Spin conditions in density-matrix bounds: FSC⁺ with C–S at 2.4 Å, (6e, 6o)

The model geometry is Cs, with these bond lengths in Å: C–S 1.67; S–F 1.61. Angle: F–S–C 83°. From there C–S is set to 2.4 Å, the pieces moving rigidly. H is the Coulomb Hamiltonian of 6 electrons in the 6 natural orbitals of a CASSCF/cc-pVDZ solution, averaged equally over ³A′ and ¹A′, with 12 inner orbitals (10 a′, 2 a″) kept full. This finite model is defined by its integrals in double precision, and its lower bounds say nothing about the continuum.

Orbitals (Cs labels; main atomic weights):
1 (a′): σ(C–S); C 2s 80%, S 3p 16%
2 (a′): mixed; S 3p 50%, C 2p 28%
3 (a″): π(C–S); S 3p 58%, C 2p 39%
4 (a″): π*(C–S); C 2p 61%, S 3p 37%
5 (a′): σ*(C–S); C 2p 66%, S 3p 29%
6 (a′): C 2p

The determinant Φ with occupations |221100⟩ and unpaired spins up lies at −534.2390 hartree. E is H's lowest triplet eigenvalue, in millihartree (mEh) from there, and −E will be called the correlation energy. How much does each way of imposing the spin tighten the lower bound, and can the bounds order the triplet and the singlet of this H?

Energy bounds are rounded outwards (lower ones down, upper ones up). The gaps and percentages that follow come from the printed numbers.

⟨H⟩ is linear in the one- and two-electron density matrices (the moments), so its minimum under conditions that every state obeys is a lower bound, here certified in interval arithmetic. The minimizing moments are called the optimum. With annihilators a, occupations n = a†a and their total N, ⟨B†B⟩ ≥ 0 for any linear combination B of monomials aa (D), a†a† (Q) or a†a (G). For aaa (T1) or a†aa (T2), the three-electron terms cancel in ⟨B†B + BB†⟩ ≥ 0. T2′ is ⟨B†B + CC†⟩ ≥ 0, where C is of type a†aa and B adds single annihilators to it.

Full CI (93 ³A′ functions) gives a state Ψ with the leading weights |221100⟩ 0.890, |201120⟩ 0.046, |212010⟩ 0.020, |111102⟩ 0.011, |021102⟩ 0.010, |210210⟩ 0.0086 and occupations 1.954, 1.856, 1.013, 0.988, 0.137, 0.053. Ψ proves E ≤ −64.030 and is numerically exact, so a lower bound's gap to that is its own slack. The lowest singlet (¹A′, led by |222000⟩ 0.691, |220200⟩ 0.177) is at most −83.261, the lowest quintet (⁵A′, led by |211101⟩ 0.831, |201111⟩ 0.061) is at most 26.3 and the lowest septet (⁷A′, led by |111111⟩ 1.00) is at most 197.9.

With only ⟨X(N − 6)⟩ = 0, for X = 1 or a†a, every spin is admitted, so the singlet caps the bound at −83.261. ⟨X(S_z − 1)⟩ = 0 admits every S ≥ 1. ⟨S²⟩ = 2 on spin-averaged moments admits mixtures, such as 2/3 singlet and 1/3 quintet (2/3×0 + 1/3×6 = 2). Those trial states give 2/3×(−83.261) + 1/3×26.3 ≈ −46.7, which is above E, so this mixture does no harm. One can also fix ⟨S²⟩ together with any S_z of the triplet. In the top component, S_z = 1, which is Ψ's and has 4 ↑ and 2 ↓ electrons, ⟨S₋S₊⟩ = 2 − 1×2 = 0, so ⟨XS₊⟩ = 0 as well.

Lower bounds on E, with gaps over the correlation energy:
imposed | moments | DQG | DQG+T1 | DQG+T1+T2′ | seconds | ⟨S²⟩ at DQG
no spin | 204 | −111.4 (74%) | −100.8 (57%) | −88.7 (39%) | 0.08/0.2/0.8 | 0.15
S², averaged | 204 | −100.4 (57%) | −85.7 (34%) | −72.47 (13%) | 0.08/0.1/0.6 | 2.00
S_z = 1 alone | 500 | −75.50 (18%) | −67.12 (4.8%) | −64.252 (0.35%) | 0.2/0.6/3.4 | 2.17
S², S_z = 0 | 500 | −100.1 (56%) | −85.1 (33%) | −72.13 (13%) | 0.2/0.4/2.5 | 2.00
S², S_z = 1, S₊ | 500 | −73.92 (15%) | −66.81 (4.3%) | −64.116 (0.13%) | 0.3/0.7/3.8 | 2.00

The top component closes 73% of the averaged DQG gap. In a true triplet, the projection theorem gives that component's n↑, n↓ = n/2 ± 1/2 ⟨s·S⟩ for an orbital with occupation n and spin s. At the DQG optima (uncertified):
orbital | n↑, n↓ in Ψ | top component | averaged n | averaged ⟨s·S⟩ | implied n↑, n↓
1 | 0.979, 0.975 | 0.964, 0.948 | 1.852 | 0.058 | 0.955, 0.897
2 | 0.942, 0.914 | 0.926, 0.851 | 1.694 | 0.172 | 0.933, 0.761
3 | 0.990, 0.022 | 0.973, 0.078 | 1.285 | 0.701 | 0.993, 0.292
4 | 0.978, 0.010 | 0.902, 0.025 | 0.665 | 0.657 | 0.661, 0.004
5 | 0.085, 0.052 | 0.109, 0.062 | 0.222 | 0.067 | 0.145, 0.078
6 | 0.027, 0.027 | 0.127, 0.036 | 0.283 | 0.345 | 0.314, −0.031
No triplet has n₆↓ = −0.031.

With S_z = 1 alone, the DQG optimum breaks ⟨XS₊⟩ = 0 for X = a†₆↓a₆↑.
term of XS₊ | Ψ | that optimum
a†₁↑a†₆↓a₆↑a₁↓ | 0.000 | 0.006
a†₂↑a†₆↓a₆↑a₂↓ | 0.000 | 0.007
a†₃↑a†₆↓a₆↑a₃↓ | 0.000 | 0.012
a†₄↑a†₆↓a₆↑a₄↓ | 0.000 | 0.005
a†₅↑a†₆↓a₆↑a₅↓ | 0.000 | 0.005
n₆↓ − n₆↑n₆↓ | 0.000 | 0.018
sum | 0.000 | 0.053

Even in the top component, the DQG optimum violates T1, for example on orbitals 1 [σ(C–S)], 2 [mixed], 5 [σ*(C–S)] and 6 [C 2p]. Take B₁ = a₆↑a₂↓a₁↓ and B₂ = a₆↓a₅↑a₁↓ (braces are anticommutators).
rounded mean of | Ψ | DQG
{B₁†, B₁} = n₁↓n₂↓n₆↑ + (1−n₁↓)(1−n₂↓)(1−n₆↑) = 1 − n₁↓ − n₂↓ − n₆↑ + n₁↓n₂↓ + n₁↓n₆↑ + n₂↓n₆↑ | 0.000 | 0.033
{B₂†, B₂} = n₁↓n₅↑n₆↓ + (1−n₁↓)(1−n₅↑)(1−n₆↓) | 0.000 | −0.003
{B₁†, B₂} = [n₁↓ + (1−n₁↓)]a†₂↓a†₆↑a₆↓a₅↑ = a†₂↓a†₆↑a₆↓a₅↑ | 0.000 | −0.026
The last column's −0.003 for B₂ is already impossible, and the cross term makes it worse. For B = B₁ + B₂, ⟨B†B + BB†⟩ = 0.033 − 0.003 − 2×0.026 = −0.022, against 0.000 in Ψ. Alone, this 2×2 block gives E ≥ −73.45, closing 4.8% of the gap.

There too, the DQG optimum violates T2, for example on orbitals 3 [π(C–S)], 4 [π*(C–S)] and 5 [σ*(C–S)]. For B = a†₅↑a₄↑a₃↓, {B†, B} = n₃↓n₄↑(1−n₅↑) + (1−n₃↓)(1−n₄↑)n₅↑ = n₅↑ + n₃↓n₄↑ − n₃↓n₅↑ − n₄↑n₅↑ has the rounded mean 0.000 in Ψ, but −0.005 in that optimum. Alone, this inequality gives E ≥ −73.90, closing 0.2% of the gap.

With averaged moments, the DQG optimum violates T1, for example on orbitals 2 [mixed], 4 [π*(C–S)] and 5 [σ*(C–S)]. Take B₁ = a₅↑a₄↑a₂↓ and B₂ = a₅↑a₄↓a₂↑.
rounded mean of | averaged Ψ | DQG
{B₁†, B₁} = n₂↓n₄↑n₅↑ + (1−n₂↓)(1−n₄↑)(1−n₅↑) = 1 − n₂↓ − n₄↑ − n₅↑ + n₂↓n₄↑ + n₂↓n₅↑ + n₄↑n₅↑ | 0.013 | 0.032
{B₂†, B₂} = n₂↑n₄↓n₅↑ + (1−n₂↑)(1−n₄↓)(1−n₅↑) | 0.017 | 0.015
{B₁†, B₂} = [n₅↑ + (1−n₅↑)]a†₂↓a†₄↑a₄↓a₂↑ = a†₂↓a†₄↑a₄↓a₂↑ | 0.000 | 0.037
In the last column the cross term's size exceeds the Cauchy–Schwarz limit √(0.032×0.015) = 0.022. For B = B₁ − B₂, ⟨B†B + BB†⟩ = 0.032 + 0.015 − 2×0.037 = −0.027, against 0.030 in the averaged Ψ.

The singlet is bounded with averaged moments and ⟨S²⟩ = 0. With the top component's bounds and the two trial energies, that encloses its height above the triplet.
conditions | singlet ≥ | at least | at most
DQG | −103.9 | −103.9 − (−64.030) = −39.870 | −83.261 − (−73.92) = −9.341
DQG+T1 | −97.51 | −97.51 − (−64.030) = −33.480 | −83.261 − (−66.81) = −16.451
DQG+T1+T2′ | −88.12 | −88.12 − (−64.030) = −24.090 | −83.261 − (−64.116) = −19.145
DQG proves that the singlet is the lower of the two in these orbitals, and the last rung pins the splitting to a width of 4.945, or 26% of the trial energies' difference.